Magnetization steps of spins 1 on a sawtooth chain of 3 triangles

All 7 sites have spin s = 1. H = Σ J Sᵢ·Sⱼ over 9 bonds:
J = 1 on 1–2, 1–3, 2–3, 3–4, 3–5, 4–5, 5–6, 5–7, 6–7
Bound the lowest energy E(S) of each total spin. With M the total Sᶻ, which M are provably the ground state's in H − hM?

Bounds on E(S) are rounded outwards (lower ones down, upper ones up), and the largest ε is rounded up. Gaps, steps and percentages come from the printed numbers.

The polarized state has E(7) = 9×1 = 9. A magnon Σ uᵢS⁻ᵢ lowers this by ε if εuᵢ = Σⱼ J sⱼ(uᵢ − uⱼ). Here Σⱼ J sⱼ is 2 on {1,2,4,6,7} and 4 on {3,5}, which leads to ε(ε − 3)²(ε² − 6ε + 3)(ε² − 6ε + 7) = 0. The largest ε is the top root of ε² − 6ε + 3, just under 5.4495. With each spin split into 2s spins 1/2, magnons are bosons whose hard cores and SᶻSᶻ repulsion (J > 0) only raise the energy, so E(7 − k) ≥ 9 − 5.4495k, and ε is the saturation field.

For S = 4, split H − 2M into solvable pieces, whose minima add up to a lower bound. S(A) sums the spins on the sites A. M′ is a piece's own M:
  0.5 S(1,2,3)² − 2M′ is least at spin 1: 0.5×2 − 2×1 = −1; likewise S(5,6,7)²
  0.5 S(3,4,5)² is least at spin 0: 0.5×0 = 0
The pieces' fields total 2 on 1, 2, 3, 5, 6, 7; 0 on 4. The field missing on single spins costs at most 2×1 = 2. Subtract the squares' s(s+1) terms, 9. The sum is −2×1 − 2 − 9 = −13, so at M = S, E(S) ≥ −13 + 2S.

A moment bound minimizes ⟨H⟩ requiring only ⟨O†O⟩ ≥ 0 for spin polynomials O of a given degree (at degree 3, scalars and vectors on connected sites), and that S² acts as S(S+1) in the moments used. From degree 2 it also uses two facts about a sector's lowest state: ⟨[H, Sᵢ·Sⱼ×Sₖ]⟩ = 0, and ⟨[O, [H, O]]⟩ ≥ 0 for O = Σ c Sᵢ·Sⱼ. At S = 4 the sizes are 7 (<0.1 s), 61 (<0.1 s) and 157 (0.1 s) moments. Certified bounds on E(S), with the pieces retuned for each S:
S | multiplets | magnons ≥ | pieces ≥ | degree 1 ≥ | degree 2 ≥ | degree 3 ≥ | trial ≤
6 | 6 | 3.550 | 3.000 | −1.710 | 3.510 | 3.550 | 3.551
5 | 21 | −1.899 | −2.000 | −4.803 | −0.867 | −0.759 | −0.757
4 | 49 | −7.349 | −5.000 | −6.663 | −3.872 | −3.781 | −3.776
3 | 84 | −12.798 | −7.000 | −7.950 | −5.718 | −5.514 | −5.461
2 | 105 | −18.248 | −8.000 | −8.733 | −6.937 | −6.681 | −6.584
1 | 91 | −23.697 | −9.000 | −9.001 | −7.606 | −7.460 | −7.455
0 | 36 | −29.147 | −9.000 | −8.501 | −7.577 | −7.168 | −7.136

Relative to the spectrum's width, about 9 + 7.455 = 16.455, the worst gaps to the trial energies are 134% for magnons (at S = 0), 11% for pieces (at S = 0), 32% for degree 1 (at S = 6), 2.7% for degree 2 (at S = 0) and 0.59% for degree 3 (at S = 2).

M = S is lowest wherever its trial energy − hS is below the lower bound − hS′ of every other spin S′. That proves these steps below saturation:
  M = 1 between h = 0 and −6.681 + 7.455 = 0.774
  M = 2 between h = −6.584 + 7.46 = 0.876 and −5.514 + 6.584 = 1.07
  M = 3 between h = −5.461 + 6.681 = 1.22 and −3.781 + 5.461 = 1.68
  M = 4 between h = −3.776 + 5.514 = 1.738 and −0.759 + 3.776 = 3.017
  M = 5 between h = −0.757 + 3.781 = 3.024 and 3.55 + 0.757 = 4.307
  M = 6 between h = 3.551 + 0.759 = 4.31 and 9 − 3.551 = 5.449
The widest of these, at 5/7 of the full M, spans 24% of the saturation field. With the upper and lower bounds swapped, the same test shows that S = 0 is never lowest at any h ≥ 0.